# Anderson's bound from overlapping clusters, with boundary terms: 8 electrons in 6 orbitals of NiNH₂⁺

NiNH₂⁺. It lies in the yz plane. Bond lengths in Å: N–H4 1.02. We keep 8 electrons in 6 atom-centred combinations of ROHF/def2-SVP orbitals of the triplet, and freeze the other 28. They are 1 = dxy(Ni), 2 = sp(N→H4), 3 = s(H4), 4 = px(N), 5 = d(Ni), 6 = dxz(Ni). Only the Coulomb integrals (pp|qq) and the larger exchange integrals (pq|pq) are kept, and the mean field of the others is included in h. Off-diagonal elements of h that are smaller than 30 millihartree are dropped.

H = Σ h_pq E_pq + ½ Σ (pq|rs) (E_pq E_rs − δ_qr E_ps), where E_pq = a†_p↑ a_q↑ + a†_p↓ a_q↓. It is defined by these rounded integrals, in units of 10 millihartree, with h_pq = h_qp and (pq|rs) = (qp|rs) = (rs|pq). Any others are zero.
h11 = −500, h22 = −369, h33 = −261, h44 = −337, h55 = −495, h66 = −498, h23 = −42, h46 = −6
(11|11) = 103, (11|22) = 27, (11|33) = 20, (11|44) = 29, (11|55) = 95, (11|66) = 95, (22|22) = 93, (22|33) = 53, (22|44) = 63, (22|55) = 28, (22|66) = 28, (33|33) = 79, (33|44) = 38, (33|55) = 21, (33|66) = 21, (44|44) = 59, (44|55) = 30, (44|66) = 30, (55|55) = 100, (55|66) = 94, (66|66) = 104
(15|15) = 3, (16|16) = 4, (24|24) = 6, (56|56) = 5

Proved bounds are rounded outwards, and the gaps between them come from the printed numbers. Means, estimates and other approximate numbers below are rounded one at a time, so a list of them can miss its exact total in the last digit, and one that shows as zero may just be small. The bounds and gains that are used to compare choices come from unrounded coefficients, so a proof with rounded ones can differ from them. Choices that are combined are tuned again together, so their gains do not simply add.

The aim is to bound the lowest energy E of 8 electrons from below. If H is a sum of terms H_c on small clusters, and each has the lowest level e_c, then every H_c − e_c is a sum of squares, and E ≥ Σ e_c. Let z1 = E_11 − 1 be the excess of electrons in orbital 1, S1 its spin, T12 = E_12 + E_21 a hop and P12 = (E_12² + E_21²)/2 a pair hop, and so on.

## A trial state

For an upper bound use a Gutzwiller state ψ. Start from the determinant with these molecular orbitals, given as unnormalized combinations of orbitals 1 to 6:
two electrons in each of (1, 0, 0, 0, 0, 0), (0, 4, 3, 0, 0, 0) and (0, 0, 0, 4, 0, 1)
one up electron in each of (0, 0, 0, 0, 1, 0) and (0, 0, 0, −1, 0, 4)
Expand it in occupations of the original orbitals, and multiply each term by g_p for every doubly occupied p, with g = (1, 0.85, 0.85, 1, 1, 1).
Summing exactly over its determinants gives ⟨z⟩ ≈ (1.00, 0.24, −0.24, 0.94, 0.00, 0.06) and E ≤ −2069.83.

## Making H short-ranged

Choose a few clusters so that every hop and exchange integral lies in one, preferring those whose couplings are strong and share an orbital: A = {1, 5, 6}, B = {2, 3, 4} and C = {2, 4, 6}. We allow at most four clusters of three orbitals, and stop sooner if an extra one would add little in that respect.
In terms of the z, H has the constant −1797, the linear terms −186 z1 − 126.5 z2 − 68.5 z3 − 120.5 z4 − 181 z5 − 182.5 z6, and the repulsion ½ Σ J_pq z_p z_q, with J_pq = (pp|qq) − ½ (pq|pq) for p ≠ q and J_pp = (pp|pp). An exchange integral also contributes (pq|pq)(P_pq − 2 S_p·S_q). The repulsion reaches beyond the clusters, so split it into a part that fits inside them and a long-ranged part W(z) that is a sum of squares when the charges add up to zero. The more is kept inside, the less is lost with W. Tuned numerically for clusters that share each term equally, and rounded, the part inside is
0.8 z1² + 0.7 z2² + 6 z3² + 12.5 z4² + 10 z5² + 7.5 z6² + 7 z1 z5 + 0.7 z1 z6 − 26.1 z2 z3 + 3.6 z2 z4 + 0.2 z2 z6 − 7.8 z3 z4 − 0.9 z4 z6 + 7.3 z5 z6
Exact elimination shows that the rest, W, is nonnegative for charges that add up to zero. So W(z − m) ≥ 0 for m = (1, 0.2, −0.2, 0.9, 0, 0.1), which is near ⟨z⟩ and has the same sum as z. Dropping that square leaves W(z) − W(z − m), which has at most a constant and terms that are linear in z. Since Σ z = 2, we can also take a tuned chemical potential μ = −38.1 from every linear term and put it in the constant, which matters because the number of electrons in a cluster is not fixed. Then
H ≥ −1979.678 − 9.77 z1 − 5.36 z2 + 35.34 z3 − 17.59 z4 − 19.58 z5 − 14.03 z6 + 0.8 z1² + 0.7 z2² + 6 z3² + 12.5 z4² + 10 z5² + 7.5 z6² + 7 z1 z5 + 0.7 z1 z6 − 26.1 z2 z3 + 3.6 z2 z4 + 0.2 z2 z6 − 7.8 z3 z4 − 0.9 z4 z6 + 7.3 z5 z6 − 6 S1·S5 + 3 P15 − 8 S1·S6 + 4 P16 − 42 T23 − 12 S2·S4 + 6 P24 − 6 T46 − 10 S5·S6 + 5 P56

## Equal shares

Divide each term about equally among the clusters that contain it:
HA = −9.77 z1 − 19.58 z5 − 7 z6 + 0.8 z1² + 10 z5² + 3.8 z6² + 7 z1 z5 − 6 S1·S5 + 3 P15 + 0.7 z1 z6 − 8 S1·S6 + 4 P16 + 7.3 z5 z6 − 10 S5·S6 + 5 P56
HB = −2.7 z2 + 35.34 z3 − 8.8 z4 + 0.3 z2² + 6 z3² + 6.3 z4² − 26.1 z2 z3 − 42 T23 + 1.8 z2 z4 − 6 S2·S4 + 3 P24 − 7.8 z3 z4
HC = −2.66 z2 − 8.79 z4 − 7.03 z6 + 0.4 z2² + 6.2 z4² + 3.7 z6² + 1.8 z2 z4 − 6 S2·S4 + 3 P24 + 0.2 z2 z6 − 0.9 z4 z6 − 6 T46

| cluster | lowest level, rounded down, with its three best numbers of electrons |
| --- | --- |
| A | −7.04 with 3 (doublet); −11.58 with 4 (triplet); −11.55 with 5 (doublet) |
| B | −63.44 with 2 (singlet); −75.12 with 3 (doublet); −75.07 with 4 (singlet) |
| C | −8.24 with 3 (doublet); −10.33 with 4 (singlet); −10.34 with 5 (doublet) |

So E ≥ −1979.678 − 11.58 − 75.12 − 10.34 = −2076.718.

## Where the clusters disagree

The bound can be low because we dropped a square, or because the separate ground states of the clusters fail to fit together into one state of all the electrons. To fit, they must at least agree about the orbitals that they share. We compare seven types of operator on those orbitals: charges, squared charges, products of charges, hops, spin couplings, pair hops and hops times charges, by which we mean (z_p + z_q) T_pq. Here are the means in those ground states, for up to three operators of each type, on which they differ most.

| operator | in each cluster | in ψ |
| --- | --- | --- |
| z2 | 0.30 in B, 1.00 in C | 0.24 |
| z4 | 0.00 in B, 0.40 in C | 0.94 |
| z6 | 0.00 in A, 0.60 in C | 0.06 |
| z2² | 0.47 in B, 1.00 in C | 0.46 |
| z4² | 0.00 in B, 0.40 in C | 0.94 |
| z6² | 0.00 in A, 0.60 in C | 0.06 |
| z2 z4 | 0.00 in B, 0.40 in C | 0.22 |

Adding x times an operator to one cluster and taking it from another leaves the sum unchanged. To first order it raises the bound by x times the difference of the means, so it should be added where its mean is larger. But that holds only until another level of a cluster becomes its lowest, which can be almost at once, as tuning μ tends to leave two levels nearly tied. So the means are only a guide. Even operators that aren't in H can be moved.

Here is the bound when some types of operator may be moved in the best way, with μ and the split of the repulsion tuned again each time (computed, not proved). With exactly equal shares it is about −2076.54, and all the types together would give about −2069.93. To find which of them matter, add them one at a time, best first. Stop at four, or once all the rest would gain less than 1 millihartree or 8% of the remaining gap to the upper bound. Besides rounding, two things can make a proof fall short of these bounds: its tuning favours small coefficients, and leaves W a safety margin.

Alone: charges, −2071.20; squared charges, −2072.48; products of charges, −2075.97; hops, −2076.54; spin couplings, −2076.53; pair hops, −2076.29; hops times charges, −2076.54. Take the charges.

Adding next: squared charges, −2069.97; products of charges, −2070.46; hops, −2071.20; spin couplings, −2071.18; pair hops, −2071.20; hops times charges, −2071.20. Take the squared charges.

## A second bound

Tuned again for that choice, and rounded, the part inside is
38.9 z1² + 5.7 z2² + 5.7 z3² + 9.1 z4² + 38.1 z5² + 43.3 z6² + 69.4 z1 z5 + 74.5 z1 z6 − 21.5 z2 z3 + 15 z2 z4 + 1.4 z4 z6 + 72.2 z5 z6
Exact elimination shows that the new W is also nonnegative for charges that add up to zero. With the same m, and μ = −16.6,
H ≥ −1892.739 − 114.85 z1 − 38.18 z2 + 5.78 z3 − 33.92 z4 − 109.97 z5 − 118.52 z6 + 38.9 z1² + 5.7 z2² + 5.7 z3² + 9.1 z4² + 38.1 z5² + 43.3 z6² + 69.4 z1 z5 + 74.5 z1 z6 − 21.5 z2 z3 + 15 z2 z4 + 1.4 z4 z6 + 72.2 z5 z6 − 6 S1·S5 + 3 P15 − 8 S1·S6 + 4 P16 − 42 T23 − 12 S2·S4 + 6 P24 − 6 T46 − 10 S5·S6 + 5 P56

Letting the charges and squared charges move, and rounding, gives
HA = −114.85 z1 − 109.97 z5 − 113.9 z6 + 38.9 z1² + 38.1 z5² + 36.9 z6² + 69.4 z1 z5 − 6 S1·S5 + 3 P15 + 74.5 z1 z6 − 8 S1·S6 + 4 P16 + 72.2 z5 z6 − 10 S5·S6 + 5 P56
HB = −31 z2 + 5.78 z3 − 6.5 z4 + 5.6 z2² + 5.7 z3² + 4.6 z4² − 21.5 z2 z3 − 42 T23 + 7.5 z2 z4 − 6 S2·S4 + 3 P24
HC = −7.18 z2 − 27.42 z4 − 4.62 z6 + 0.1 z2² + 4.5 z4² + 6.4 z6² + 7.5 z2 z4 − 6 S2·S4 + 3 P24 + 1.4 z4 z6 − 6 T46

| cluster | lowest level, rounded down, with its three best numbers of electrons |
| --- | --- |
| A | −78.5 with 4 (triplet); −78.45 with 5 (doublet); −8.72 with 6 (singlet) |
| B | −65.83 with 2 (singlet); −74.56 with 3 (doublet); −74.5 with 4 (singlet) |
| C | −24.44 with 3 (doublet); −24.38 with 4 (triplet); −24.39 with 5 (doublet) |

So E ≥ −1892.739 − 78.5 − 74.56 − 24.44 = −2070.239.

The lower bound is at most 0.41 below the upper bound. Evaluating each nonnegative part in ψ shows where that slack lies.

| part | slack |
| --- | --- |
| the dropped square W(z − m) | 0.07 |
| cluster A, above its lowest level | 0.05 |
| cluster B, above its lowest level | 0.12 |
| cluster C, above its lowest level | 0.17 |

## Result

So, rounding outwards, −2070.24 ≤ E ≤ −2069.83 is proved for this Hamiltonian. The window is 0.41 wide (about 4.1 millihartree). Diagonalizing in floating point gives E ≈ −2069.92, which isn't part of the proof.

# The same method for 8 electrons in 6 orbitals of NiNH₂⁺ with its N–H3 and N–H4 bonds stretched to 1.30 Å

NiNH₂⁺, with its N–H3 and N–H4 bonds stretched from 1.02 to 1.30 Å. It lies in the yz plane. We keep 8 electrons in 6 atom-centred combinations of ROHF/def2-SVP orbitals of the triplet, and freeze the other 28. They are 1 = dxy(Ni), 2 = sp(N→H4), 3 = s(H4), 4 = px(N), 5 = d(Ni), 6 = dxz(Ni). Only the Coulomb integrals (pp|qq) and the larger exchange integrals (pq|pq) are kept, and the mean field of the others is included in h. Off-diagonal elements of h that are smaller than 30 millihartree are dropped.

H = Σ h_pq E_pq + ½ Σ (pq|rs) (E_pq E_rs − δ_qr E_ps), where E_pq = a†_p↑ a_q↑ + a†_p↓ a_q↓. It is defined by these rounded integrals, in units of 10 millihartree, with h_pq = h_qp and (pq|rs) = (qp|rs) = (rs|pq). Any others are zero.
h11 = −499, h22 = −350, h33 = −243, h44 = −330, h55 = −494, h66 = −497, h23 = −26, h46 = −6
(11|11) = 103, (11|22) = 28, (11|33) = 19, (11|44) = 29, (11|55) = 95, (11|66) = 95, (22|22) = 82, (22|33) = 44, (22|44) = 60, (22|55) = 28, (22|66) = 29, (33|33) = 74, (33|44) = 33, (33|55) = 19, (33|66) = 19, (44|44) = 59, (44|55) = 30, (44|66) = 30, (55|55) = 101, (55|66) = 94, (66|66) = 104
(15|15) = 3, (16|16) = 4, (24|24) = 5, (56|56) = 5

The aim is to bound the lowest energy E of 8 electrons from below.

## A trial state

For an upper bound use a Gutzwiller state ψ. Start from the determinant with these molecular orbitals, given as unnormalized combinations of orbitals 1 to 6:
two electrons in each of (1, 0, 0, 0, 0, 0), (0, 5, 4, 0, 0, 0) and (0, 0, 0, 5, 0, 1)
one up electron in each of (0, 0, 0, 0, 1, 0) and (0, 0, 0, −1, 0, 5)
Expand it in occupations of the original orbitals, and multiply each term by g_p for every doubly occupied p, with g = (1, 0.7, 0.7, 1, 1, 1).
Summing exactly over its determinants gives ⟨z⟩ ≈ (1.00, 0.15, −0.15, 0.96, 0.00, 0.04) and E ≤ −2008.37.

## Making H short-ranged

Choose a few clusters so that every hop and exchange integral lies in one, preferring those whose couplings are strong and share an orbital: A = {1, 5, 6}, B = {2, 3, 4}, C = {2, 4, 6} and D = {4, 5, 6}. We allow at most four clusters of three orbitals, and stop sooner if an extra one would add little in that respect.
In terms of the z, H has the constant −1769.5, the linear terms −185 z1 − 122.5 z2 − 72 z3 − 121 z4 − 181.5 z5 − 182.5 z6, and the repulsion ½ Σ J_pq z_p z_q, with J_pq = (pp|qq) − ½ (pq|pq) for p ≠ q and J_pp = (pp|pp). An exchange integral also contributes (pq|pq)(P_pq − 2 S_p·S_q). The repulsion reaches beyond the clusters, so split it into a part that fits inside them and a long-ranged part W(z) that is a sum of squares when the charges add up to zero. Tuned numerically for clusters that share each term equally, and rounded, the part inside is
−1.4 z1² + 9.2 z2² + 9.5 z3² + 22.6 z4² + 10 z5² + 10.1 z6² + 1.3 z1 z5 + 0.1 z1 z6 − 14.9 z2 z3 + 23.3 z2 z4 + 0.5 z2 z6 + 5.2 z3 z4 + 3.9 z4 z5 + 2.8 z4 z6 + 9.4 z5 z6
Exact elimination shows that the rest, W, is nonnegative for charges that add up to zero. So W(z − m) ≥ 0 for m = (1, 0.1, −0.1, 1, 0, 0), which is near ⟨z⟩ and has the same sum as z. Dropping that square leaves W(z) − W(z − m), which has at most a constant and terms that are linear in z. Since Σ z = 2, we can also take a tuned chemical potential μ = −47.2 from every linear term and put it in the constant, which matters because the number of electrons in a cluster is not fixed. Then
H ≥ −1954.244 − 2.1 z1 − 12.63 z2 + 22.39 z3 − 30.36 z4 − 15.1 z5 − 14.25 z6 − 1.4 z1² + 9.2 z2² + 9.5 z3² + 22.6 z4² + 10 z5² + 10.1 z6² + 1.3 z1 z5 + 0.1 z1 z6 − 14.9 z2 z3 + 23.3 z2 z4 + 0.5 z2 z6 + 5.2 z3 z4 + 3.9 z4 z5 + 2.8 z4 z6 + 9.4 z5 z6 − 6 S1·S5 + 3 P15 − 8 S1·S6 + 4 P16 − 26 T23 − 10 S2·S4 + 5 P24 − 6 T46 − 10 S5·S6 + 5 P56

## Equal shares

Divide each term about equally among the clusters that contain it:
HA = −2.1 z1 − 7.5 z5 − 4.8 z6 − 1.4 z1² + 5 z5² + 3.4 z6² + 1.3 z1 z5 − 6 S1·S5 + 3 P15 + 0.1 z1 z6 − 8 S1·S6 + 4 P16 + 4.7 z5 z6 − 5 S5·S6 + 2.5 P56
HB = −6.3 z2 + 22.39 z3 − 10.1 z4 + 4.6 z2² + 9.5 z3² + 7.5 z4² − 14.9 z2 z3 − 26 T23 + 11.7 z2 z4 − 5 S2·S4 + 2.5 P24 + 5.2 z3 z4
HC = −6.33 z2 − 10.1 z4 − 4.8 z6 + 4.6 z2² + 7.5 z4² + 3.4 z6² + 11.6 z2 z4 − 5 S2·S4 + 2.5 P24 + 0.5 z2 z6 + 1.4 z4 z6 − 3 T46
HD = −10.16 z4 − 7.6 z5 − 4.65 z6 + 7.6 z4² + 5 z5² + 3.3 z6² + 3.9 z4 z5 + 1.4 z4 z6 − 3 T46 + 4.7 z5 z6 − 5 S5·S6 + 2.5 P56

| cluster | lowest level, rounded down, with its three best numbers of electrons |
| --- | --- |
| A | −4.75 with 3 (quartet); −4.75 with 4 (triplet); −4.8 with 5 (doublet) |
| B | −36.77 with 2 (singlet); −43.95 with 3 (doublet); −44.73 with 4 (singlet) |
| C | −4.7 with 3 (doublet); −6.06 with 4 (singlet); −3.47 with 5 (doublet) |
| D | −3.95 with 3 (doublet); −6.42 with 4 (singlet); −3.42 with 5 (doublet) |

So E ≥ −1954.244 − 4.8 − 44.73 − 6.06 − 6.42 = −2016.254.

## Where the clusters disagree

The bound can be low because we dropped a square, or because the separate ground states of the clusters fail to fit together into one state of all the electrons. Here are the means in those ground states, for up to three operators of each type, on which they differ most.

| operator | in each cluster | in ψ |
| --- | --- | --- |
| z4 | 1.00 in B, 0.07 in C, 0.30 in D | 0.96 |
| z5 | 0.00 in A, 0.94 in D | 0.00 |
| z6 | 1.00 in A, 0.56 in C, −0.24 in D | 0.04 |
| z4² | 1.00 in B, 0.59 in C, 0.36 in D | 0.96 |
| z5² | 0.00 in A, 1.00 in D | 0.00 |
| z6² | 1.00 in A, 0.59 in C, 0.36 in D | 0.04 |
| z2 z4 | 0.24 in B, −0.56 in C | 0.14 |
| P24 | −0.01 in B, −0.57 in C | 0.00 |
| z4 z6 | 0.03 in C, −0.30 in D | 0.00 |
| T46 | 1.17 in C, 1.63 in D | 0.38 |
| S4·S6 | −0.30 in C, −0.48 in D | 0.00 |
| P46 | 0.14 in C, 0.19 in D | 0.00 |
| z5 z6 | 0.00 in A, −0.30 in D | 0.00 |
| P56 | 0.00 in A, −0.19 in D | 0.00 |

Here is the bound when some types of operator may be moved in the best way, with μ and the split of the repulsion tuned again each time (computed, not proved). With exactly equal shares it is about −2016.02, and all the types together would give about −2008.54.

Alone: charges, −2010.69; squared charges, −2012.52; products of charges, −2012.70; hops, −2015.62; spin couplings, −2015.61; pair hops, −2014.67; hops times charges, −2016.02. Take the charges.

Adding next: squared charges, −2010.01; products of charges, −2009.73; hops, −2010.33; spin couplings, −2010.54; pair hops, −2010.64; hops times charges, −2010.60. Take the products of charges.

Adding next: squared charges, −2008.57; hops, −2009.68; spin couplings, −2009.65; pair hops, −2009.55; hops times charges, −2009.69. Take the squared charges.

## A second bound

Tuned again for that choice, and rounded, the part inside is
6.7 z1² + 43.6 z2² + 48.7 z3² + 42.6 z4² + 3.5 z5² + 8.3 z6² + 1.9 z1 z5 + 6.3 z1 z6 + 58.4 z2 z3 + 82 z2 z4 + z2 z6 + 66.4 z3 z4 + 3.4 z5 z6
Exact elimination shows that the new W is also nonnegative for charges that add up to zero. With the same m, and μ = −51.1,
H ≥ −1934.191 − 14.4 z1 − 66.98 z2 − 34.4 z3 − 66.21 z4 − 7.9 z5 − 13.8 z6 + 6.7 z1² + 43.6 z2² + 48.7 z3² + 42.6 z4² + 3.5 z5² + 8.3 z6² + 1.9 z1 z5 + 6.3 z1 z6 + 58.4 z2 z3 + 82 z2 z4 + z2 z6 + 66.4 z3 z4 + 3.4 z5 z6 − 6 S1·S5 + 3 P15 − 8 S1·S6 + 4 P16 − 26 T23 − 10 S2·S4 + 5 P24 − 6 T46 − 10 S5·S6 + 5 P56

Letting the charges, products of charges and squared charges move, and rounding, gives
HA = −14.4 z1 − 4.9 z5 − 8.8 z6 + 6.7 z1² + 1.7 z5² + 1.4 z6² + 1.9 z1 z5 − 6 S1·S5 + 3 P15 + 6.3 z1 z6 − 8 S1·S6 + 4 P16 + 1.7 z5 z6 − 5 S5·S6 + 2.5 P56
HB = −61.4 z2 − 34.4 z3 − 33.7 z4 + 43.5 z2² + 48.7 z3² + 31.6 z4² + 58.4 z2 z3 − 26 T23 + 76.3 z2 z4 − 5 S2·S4 + 2.5 P24 + 66.4 z3 z4
HC = −5.58 z2 − 22.1 z4 − 3.6 z6 + 0.1 z2² + 9.2 z4² + 4.1 z6² + 5.7 z2 z4 − 5 S2·S4 + 2.5 P24 + z2 z6 − 3 T46
HD = −10.41 z4 − 3 z5 − 1.4 z6 + 1.8 z4² + 1.8 z5² + 2.8 z6² − 3 T46 + 1.7 z5 z6 − 5 S5·S6 + 2.5 P56

| cluster | lowest level, rounded down, with its three best numbers of electrons |
| --- | --- |
| A | −9.02 with 4 (singlet); −9 with 5 (doublet); −8.4 with 6 (singlet) |
| B | 20.82 with 2 (singlet); −41.4 with 3 (doublet); −41.33 with 4 (singlet) |
| C | −13.59 with 3 (doublet); −13.62 with 4 (singlet); −13.62 with 5 (doublet) |
| D | −7.39 with 3 (doublet); −10.61 with 4 (triplet); −10.54 with 5 (doublet) |

So E ≥ −1934.191 − 9.02 − 41.4 − 13.62 − 10.61 = −2008.841.

The lower bound is at most 0.48 below the upper bound.

| part | slack |
| --- | --- |
| the dropped square W(z − m) | 0.06 |
| cluster A, above its lowest level | 0.08 |
| cluster B, above its lowest level | 0.19 |
| cluster C, above its lowest level | 0.11 |
| cluster D, above its lowest level | 0.03 |
| rounding of the total and of the rows above | 0.01 |

## Result

So, rounding outwards, −2008.85 ≤ E ≤ −2008.37 is proved for this Hamiltonian. The window is 0.48 wide (about 4.8 millihartree). Diagonalizing in floating point gives E ≈ −2008.53, which isn't part of the proof.

# The same method for 8 electrons in 6 orbitals of NiNH₂⁺ with its N–H3 and N–H4 bonds stretched to 1.80 Å

NiNH₂⁺, with its N–H3 and N–H4 bonds stretched from 1.02 to 1.80 Å. It lies in the yz plane. We keep 8 electrons in 6 atom-centred combinations of ROHF/def2-SVP orbitals of the triplet, and freeze the other 28. They are 1 = dxy(Ni), 2 = p(N→H4), 3 = s(H4), 4 = px(N), 5 = d(Ni), 6 = dxz(Ni). Only the Coulomb integrals (pp|qq) and the larger exchange integrals (pq|pq) are kept, and the mean field of the others is included in h. Off-diagonal elements of h that are smaller than 30 millihartree are dropped.

H = Σ h_pq E_pq + ½ Σ (pq|rs) (E_pq E_rs − δ_qr E_ps), where E_pq = a†_p↑ a_q↑ + a†_p↓ a_q↓. It is defined by these rounded integrals, in units of 10 millihartree, with h_pq = h_qp and (pq|rs) = (qp|rs) = (rs|pq). Any others are zero.
h11 = −500, h22 = −331, h33 = −215, h44 = −323, h55 = −496, h66 = −498, h23 = −12, h25 = 3, h46 = −6
(11|11) = 103, (11|22) = 29, (11|33) = 18, (11|44) = 30, (11|55) = 96, (11|66) = 95, (22|22) = 68, (22|33) = 32, (22|44) = 57, (22|55) = 30, (22|66) = 30, (33|33) = 65, (33|44) = 27, (33|55) = 18, (33|66) = 18, (44|44) = 60, (44|55) = 30, (44|66) = 31, (55|55) = 101, (55|66) = 94, (66|66) = 104
(15|15) = 3, (16|16) = 4, (24|24) = 3, (56|56) = 5

The aim is to bound the lowest energy E of 8 electrons from below.

## A trial state

For an upper bound use a Gutzwiller state ψ. Start from the determinant with these molecular orbitals, given as unnormalized combinations of orbitals 1 to 6:
two electrons in each of (1, 0, 0, 0, 0, 0), (0, 17, 20, 0, −1, 0) and (0, 0, 0, 4, 0, 1)
one up electron in each of (0, 0, 1, 0, 20, 0) and (0, 0, 0, −1, 0, 4)
Expand it in occupations of the original orbitals, and multiply each term by g_p for every doubly occupied p, with g = (1, 0.8, 0.35, 1, 0.9, 1).
Summing exactly over its determinants gives ⟨z⟩ ≈ (1.00, 0.11, −0.11, 0.94, 0.00, 0.06) and E ≤ −1944.56.

## Making H short-ranged

Choose a few clusters so that every hop and exchange integral lies in one, preferring those whose couplings are strong and share an orbital: A = {1, 5, 6}, B = {2, 3, 4}, C = {2, 3, 5} and D = {4, 5, 6}. We allow at most four clusters of three orbitals, and stop sooner if an extra one would add little in that respect.
In terms of the z, H has the constant −1735.5, the linear terms −184 z1 − 120.5 z2 − 69.5 z3 − 119.5 z4 − 181.5 z5 − 182.5 z6, and the repulsion ½ Σ J_pq z_p z_q, with J_pq = (pp|qq) − ½ (pq|pq) for p ≠ q and J_pp = (pp|pp). An exchange integral also contributes (pq|pq)(P_pq − 2 S_p·S_q). The repulsion reaches beyond the clusters, so split it into a part that fits inside them and a long-ranged part W(z) that is a sum of squares when the charges add up to zero. Tuned numerically for clusters that share each term equally, and rounded, the part inside is
−2.5 z1² + 7.5 z2² + 25.2 z3² + 11.1 z4² + 8 z5² + 13 z6² − 0.3 z1 z5 + 2.1 z1 z6 − 1.2 z2 z3 + 10.8 z2 z4 − 3.9 z2 z5 + 0.9 z3 z4 − 3.5 z3 z5 − 3.4 z4 z5 + 1.1 z4 z6 + 10.2 z5 z6
Exact elimination shows that the rest, W, is nonnegative for charges that add up to zero. So W(z − m) ≥ 0 for m = (1, 0.1, −0.1, 0.9, 0, 0.1), which is near ⟨z⟩ and has the same sum as z. Dropping that square leaves W(z) − W(z − m), which has at most a constant and terms that are linear in z. Since Σ z = 2, we can also take a tuned chemical potential μ = −36.3 from every linear term and put it in the constant, which matters because the number of electrons in a cluster is not fixed. Then
H ≥ −1919.48 − 2.51 z1 − 9.99 z2 + 11.95 z3 − 14.33 z4 − 10.97 z5 − 19.39 z6 − 2.5 z1² + 7.5 z2² + 25.2 z3² + 11.1 z4² + 8 z5² + 13 z6² − 0.3 z1 z5 + 2.1 z1 z6 − 1.2 z2 z3 + 10.8 z2 z4 − 3.9 z2 z5 + 0.9 z3 z4 − 3.5 z3 z5 − 3.4 z4 z5 + 1.1 z4 z6 + 10.2 z5 z6 − 6 S1·S5 + 3 P15 − 8 S1·S6 + 4 P16 − 12 T23 − 6 S2·S4 + 3 P24 + 3 T25 − 6 T46 − 10 S5·S6 + 5 P56

## Equal shares

Divide each term about equally among the clusters that contain it:
HA = −2.51 z1 − 3.7 z5 − 9.7 z6 − 2.5 z1² + 2.7 z5² + 6.5 z6² − 0.3 z1 z5 − 6 S1·S5 + 3 P15 + 2.1 z1 z6 − 8 S1·S6 + 4 P16 + 5.1 z5 z6 − 5 S5·S6 + 2.5 P56
HB = −5 z2 + 6 z3 − 7.2 z4 + 3.8 z2² + 12.6 z3² + 5.5 z4² − 0.6 z2 z3 − 6 T23 + 10.8 z2 z4 − 6 S2·S4 + 3 P24 + 0.9 z3 z4
HC = −4.99 z2 + 5.95 z3 − 3.7 z5 + 3.7 z2² + 12.6 z3² + 2.7 z5² − 0.6 z2 z3 − 6 T23 − 3.9 z2 z5 + 3 T25 − 3.5 z3 z5
HD = −7.13 z4 − 3.57 z5 − 9.69 z6 + 5.6 z4² + 2.6 z5² + 6.5 z6² − 3.4 z4 z5 + 1.1 z4 z6 − 6 T46 + 5.1 z5 z6 − 5 S5·S6 + 2.5 P56

| cluster | lowest level, rounded down, with its three best numbers of electrons |
| --- | --- |
| A | −6.33 with 3 (doublet); −6.26 with 4 (triplet); −6.31 with 5 (doublet) |
| B | −0.94 with 2 (singlet); −7.91 with 3 (doublet); −7.96 with 4 (singlet) |
| C | −8.21 with 3 (doublet); −9.58 with 4 (singlet); −7.87 with 5 (doublet) |
| D | −8.12 with 3 (doublet); −9.4 with 4 (singlet); −9.39 with 5 (doublet) |

So E ≥ −1919.48 − 6.33 − 7.96 − 9.58 − 9.4 = −1952.75.

## Where the clusters disagree

The bound can be low because we dropped a square, or because the separate ground states of the clusters fail to fit together into one state of all the electrons. Here are the means in those ground states, for up to three operators of each type, on which they differ most.

| operator | in each cluster | in ψ |
| --- | --- | --- |
| z4 | 1.00 in B, 0.22 in D | 0.94 |
| z5 | 0.00 in A, 0.86 in C, 0.97 in D | 0.00 |
| z6 | 0.87 in A, −0.19 in D | 0.06 |
| z4² | 1.00 in B, 0.36 in D | 0.94 |
| z5² | 0.00 in A, 0.86 in C, 1.00 in D | 0.00 |
| z6² | 1.00 in A, 0.36 in D | 0.06 |
| z2 z3 | −0.21 in B, −0.25 in C | −0.24 |
| T23 | 1.64 in B, 1.53 in C | 1.66 |
| S2·S3 | −0.59 in B, −0.45 in C | −0.57 |
| P23 | 0.21 in B, 0.18 in C | 0.21 |
| (z2 + z3) T23 | 0.00 in B, 0.08 in C | 0.00 |
| z5 z6 | 0.00 in A, −0.22 in D | 0.00 |
| P56 | 0.00 in A, −0.13 in D | 0.00 |

Here is the bound when some types of operator may be moved in the best way, with μ and the split of the repulsion tuned again each time (computed, not proved). With exactly equal shares it is about −1952.49, and all the types together would give about −1945.76.

Alone: charges, −1948.79; squared charges, −1952.00; products of charges, −1952.28; hops, −1952.28; spin couplings, −1951.61; pair hops, −1952.34; hops times charges, −1951.25. Take the charges.

Adding next: squared charges, −1947.02; products of charges, −1948.73; hops, −1948.67; spin couplings, −1948.57; pair hops, −1948.75; hops times charges, −1948.65. Take the squared charges.

Adding next: products of charges, −1945.88; hops, −1946.30; spin couplings, −1946.67; pair hops, −1946.32; hops times charges, −1946.98. Take the products of charges.

Adding next: hops, −1945.88; spin couplings, −1945.79; pair hops, −1945.87; hops times charges, −1945.84. Take the spin couplings.

## A second bound

Tuned again for that choice, and rounded, the part inside is
11 z1² + 44.4 z2² + 54.5 z3² + 36.5 z4² + 6.6 z5² + 11.3 z6² + 10.2 z1 z5 + 13.6 z1 z6 + 64.7 z2 z3 + 73.5 z2 z4 − 2.7 z2 z5 + 57.6 z3 z4 − 3.7 z3 z5 − 4 z4 z5 − 2.6 z4 z6 + 8.3 z5 z6
Exact elimination shows that the new W is also nonnegative for charges that add up to zero. With the same m, and μ = −47,
H ≥ −1905.463 − 19.96 z1 − 56.51 z2 − 29.11 z3 − 49.58 z4 − 10.18 z5 − 16.52 z6 + 11 z1² + 44.4 z2² + 54.5 z3² + 36.5 z4² + 6.6 z5² + 11.3 z6² + 10.2 z1 z5 + 13.6 z1 z6 + 64.7 z2 z3 + 73.5 z2 z4 − 2.7 z2 z5 + 57.6 z3 z4 − 3.7 z3 z5 − 4 z4 z5 − 2.6 z4 z6 + 8.3 z5 z6 − 6 S1·S5 + 3 P15 − 8 S1·S6 + 4 P16 − 12 T23 − 6 S2·S4 + 3 P24 + 3 T25 − 6 T46 − 10 S5·S6 + 5 P56

Letting the charges, squared charges, products of charges and spin couplings move, and rounding, gives
HA = −19.96 z1 − 9.1 z5 − 13.4 z6 + 11 z1² + 2.2 z5² + 5.9 z6² + 10.2 z1 z5 − 6 S1·S5 + 3 P15 + 13.6 z1 z6 − 8 S1·S6 + 4 P16 + 5.5 z5 z6 + 2.5 P56
HB = −43.5 z2 − 22.2 z3 − 41.4 z4 + 36.6 z2² + 36.3 z3² + 36.3 z4² + 52.7 z2 z3 − 6 T23 − 4.1 S2·S3 + 73.5 z2 z4 − 6 S2·S4 + 3 P24 + 57.6 z3 z4
HC = −13.01 z2 − 6.91 z3 − 3.6 z5 + 7.8 z2² + 18.2 z3² + 6 z5² + 12 z2 z3 − 6 T23 + 4.1 S2·S3 − 2.7 z2 z5 + 3 T25 − 3.7 z3 z5
HD = −8.18 z4 + 2.52 z5 − 3.12 z6 + 0.2 z4² − 1.6 z5² + 5.4 z6² − 4 z4 z5 − 2.6 z4 z6 − 6 T46 + 2.8 z5 z6 − 10 S5·S6 + 2.5 P56

| cluster | lowest level, rounded down, with its three best numbers of electrons |
| --- | --- |
| A | −8.27 with 3 (doublet); −9.03 with 4 (singlet); −8.9 with 5 (doublet) |
| B | 53.21 with 2 (singlet); −8.61 with 3 (doublet); −8.6 with 4 (triplet) |
| C | −10.08 with 3 (doublet); −10.04 with 4 (singlet); −7.6 with 5 (doublet) |
| D | −12.81 with 2 (singlet); −12.86 with 4 (triplet); −12.96 with 5 (doublet) |

So E ≥ −1905.463 − 9.03 − 8.61 − 10.08 − 12.96 = −1946.143.

The lower bound is at most 1.59 below the upper bound.

| part | slack |
| --- | --- |
| the dropped square W(z − m) | 0.10 |
| cluster A, above its lowest level | 0.44 |
| cluster B, above its lowest level | 0.38 |
| cluster C, above its lowest level | 0.25 |
| cluster D, above its lowest level | 0.41 |
| rounding of the total and of the rows above | 0.01 |

## Result

So, rounding outwards, −1946.15 ≤ E ≤ −1944.56 is proved for this Hamiltonian. The window is 1.59 wide (about 16 millihartree). Diagonalizing in floating point gives E ≈ −1944.66, which isn't part of the proof.